Josephson array at offset charge 1/2 on the maple-leaf lattice: moment bootstrap

On the infinite maple-leaf lattice (the 3.3.3.3.6 tiling, whose bonds form disjoint hexagons, disjoint triangles and dimers), each site has a phase θ and an integer charge n = −i∂/∂θ. A site has 2 hexagon bonds, 2 triangle bonds and 1 dimer bond. With ν = n − 1/2 and θ_ij = θ_i − θ_j,
H = ½ Σ ν_i² − 0.1 Σ_hexagon cos θ_ij − 0.05 Σ_triangle cos θ_ij − 0.2 Σ_dimer cos θ_ij.
Bound the ground-state energy per site, e.

Bounds and proved ranges are rounded outwards (lower ends down, upper ends up). Gaps come from the rounded bounds.

A first lower bound is an uncertainty relation. Let C + iS = 0.1 Σ_hexagon exp i(θ − θ_j) + 0.05 Σ_triangle exp i(θ − θ_j) + 0.2 exp i(θ − θ_dimer) around a site, so that C² + S² ≤ 1/4. For A = ν − i(3/4)S, A†A ≥ 0 reads ν² ≥ ¾C − (9/16)S². A site's energy is at least ½ν² − ½C ≥ (9/32)C² − (1/8)C − 9/128, so e ≥ −97/1152. Using instead ν² ≥ 1/4 and C ≤ 1/2 gives −1/8.

Trial states give the upper bounds 0.0457 from a mean-field product with ⟨n⟩ = 0.50 and |⟨exp iθ⟩| = 0.62; 0.0402 from a product of clusters of 4 sites.

The bootstrap works with the moments of a large periodic lattice's ground state, which stays a ground state when averaged over the space group, complex conjugation, the global phase and (θ, ν) → (−θ, −ν). Let 1 be a neighbour of site 0 across a hexagon bond, 2 be a neighbour across a triangle bond and 3 be a neighbour across a dimer bond, with a prime for another such neighbour, and average over the choices. Products are Weyl-ordered. Then
e = ½⟨ν²⟩ − 0.1⟨cos(θ₀ − θ₁)⟩ − 0.05⟨cos(θ₀ − θ₂)⟩ − 0.1⟨cos(θ₀ − θ₃)⟩.
Minimizing this under constraints that the ground state obeys gives a lower bound. For any operators O, the matrix ⟨O†O′⟩ is positive (positivity), and ⟨[H, O]⟩ = 0 (stationarity). As no O can lower the energy, the matrix G(O, O′) = ½⟨O†[H, O′] + O′†[H, O]⟩ is positive too (stability). For example,
⟨[H, ν₀ exp i(θ₀ − θ₁)]⟩ = −0.05 − 0.05⟨cos(θ₁ − θ₁′)⟩ − 0.05⟨cos(θ₁ − θ₂)⟩ − 0.1⟨cos(θ₁ − θ₃)⟩ − ⟨ν₀ν₁ cos(θ₀ − θ₁)⟩ + ⟨ν₀² cos(θ₀ − θ₁)⟩ + 0.05⟨cos(2θ₀ − 2θ₁)⟩ + 0.05⟨cos(2θ₀ − θ₁ − θ₁′)⟩ + 0.05⟨cos(2θ₀ − θ₁ − θ₂)⟩ + 0.1⟨cos(2θ₀ − θ₁ − θ₃)⟩ = 0
⟨[H, ν₀ exp i(θ₀ − θ₂)]⟩ = −0.025 − 0.1⟨cos(θ₁ − θ₂)⟩ − 0.025⟨cos(θ₂ − θ₂′)⟩ − 0.1⟨cos(θ₂ − θ₃)⟩ − ⟨ν₀ν₂ cos(θ₀ − θ₂)⟩ + ⟨ν₀² cos(θ₀ − θ₂)⟩ + 0.025⟨cos(2θ₀ − 2θ₂)⟩ + 0.1⟨cos(2θ₀ − θ₁ − θ₂)⟩ + 0.025⟨cos(2θ₀ − θ₂ − θ₂′)⟩ + 0.1⟨cos(2θ₀ − θ₂ − θ₃)⟩ = 0
G(ν, ν) = 0.1⟨cos(θ₀ − θ₁)⟩ + 0.05⟨cos(θ₀ − θ₂)⟩ + 0.1⟨cos(θ₀ − θ₃)⟩
G(exp(iθ), exp(iθ)) = 1/2
G(ν exp(iθ), ν exp(iθ)) = 1/8 + (3/2)⟨ν²⟩ + 0.1⟨cos(θ₀ − θ₁)⟩ + 0.05⟨cos(θ₀ − θ₂)⟩ + 0.1⟨cos(θ₀ − θ₃)⟩
G(exp(iθ), ν exp(iθ)) = 1/4 + ⟨ν²⟩

The first rung is positivity for the operators 1, ν₀, and ν_j and exp ±iθ_0j for the 5 neighbours j of site 0. Later rungs add stationarity and stability, which grow with the moments in use, and these groups of operators (not counting any that the first rung has):
phases (30 operators): exp iθ within three steps
far (41 operators): ν and exp iθ_ij on bonds with an end within one step
two-step (38 operators): exp iθ_ik for two-step paths ijk that contain site 0
doubles (10 operators): exp 2iθ_ij on bonds at site 0
kicks (32 operators): exp iθ_i times 1, ν_i, ν_j or exp iθ_ij on the same bonds
currents (20 operators): ν_i exp ±iθ_ij there
integers: ⟨O†N(N − 1)O′⟩ is positive for phase factors O, as N = n₀ or n₀ + n_j is a whole number
Each dual certificate is checked in interval arithmetic. Its residual is controlled by a priori bounds from ⟨ν²⟩ ≤ 0.76, which holds because e is at most the energy of n = 0.

Each row keeps the earlier constraints. Where there was a choice, the first column shows the gap that each candidate would leave, and the best was taken. Gaps to 0.0402 are relative to the best trial state's gain over the state n = 0, which is 1/8 − 0.0402 = 0.0848.
gap if added | added | moments | largest matrix | e ≥ | gap | seconds (other candidates excluded)
– | first rung | 30 | 17 | −0.0547 | 112% | 0.02
phases 112%, far 108%, two-step 100%, doubles 95%, kicks 82%, currents 82%, integers 77%, stationarity 112%, stability 112% | integers | 216 | 17 | −0.0248 | 77% | 0.03
phases 77%, far 72%, two-step 68%, doubles 60%, kicks 35%, currents 33%, stationarity 75%, stability 77% | currents | 261 | 37 | 0.0124 | 33% | 0.05
phases 27%, far 23%, two-step 20%, doubles 29%, kicks 26%, stationarity 33%, stability 31% | two-step | 1179 | 75 | 0.0230 | 20% | 0.8
phases 20%, far 20%, doubles 20%, kicks 20%, stationarity 20%, stability 20% | far | 1485 | 108 | 0.0234 | 20% | 2
phases 20%, doubles 20%, kicks 20%, stationarity 19%, stability 20% | stationarity | 1485 | 108 | 0.0238 | 19% | 2
phases 19%, doubles 19%, kicks 19%, stability 19% | stability | 2323 | 108 | 0.0242 | 19% | 13
phases 19%, doubles 18%, kicks 19% | doubles | 2954 | 118 | 0.0246 | 18% | 24
phases 18%, kicks 18% | kicks | 2954 | 118 | 0.0247 | 18% | 26
– | phases | 3796 | 118 | 0.0253 | 18% | 49
The last rung has 427 stationarity equations. Its gap is 73% without integers, 22% without currents and still 18% without any one of two-step, kicks, phases, stationarity, stability, doubles or far.

Some optimal moments of the first and last rungs follow. They are uncertified, and quantities at an optimum use their unrounded values. Extremizing a moment on the last rung, with the energy held below the best trial state's, proves a range for it. A dash marks a first-rung moment that isn't in e, or a range that wasn't calculated.
moment | first rung | last rung | proved range
⟨ν²⟩ | 0.089 | 0.278 | 0.258 to 0.328
⟨cos(θ₀ − θ₁)⟩ | 0.39 | 0.44 | 0.25 to 0.50
⟨cos(θ₀ − θ₂)⟩ | 0.37 | 0.42 | 0.20 to 0.50
⟨cos(θ₀ − θ₃)⟩ | 0.419 | 0.489 | –
⟨ν₀ν₁⟩ | – | −0.041 | –
⟨cos(2θ₀ − 2θ₁)⟩ | – | 0.015 | –
At the last optimum, G(exp(iθ), ν exp(iθ))² ≤ G(exp(iθ), exp(iθ)) G(ν exp(iθ), ν exp(iθ)) reads 0.528² ≤ 0.500 × 0.656. In all, 0.0253 ≤ e ≤ 0.0402.

With integers, currents, two-step, far and stationarity added, at other Josephson couplings:
factor | e ≥ | trial state's e | ⟨ν²⟩
1/4 | 0.1027 | 0.1071 | 0.249 to 0.265
1/2 | 0.0785 | 0.0870 | 0.249 to 0.285
2 | −0.106 | −0.075 | 0.28 to 0.46
4 | −0.413 | −0.357 | 0.40 to 0.71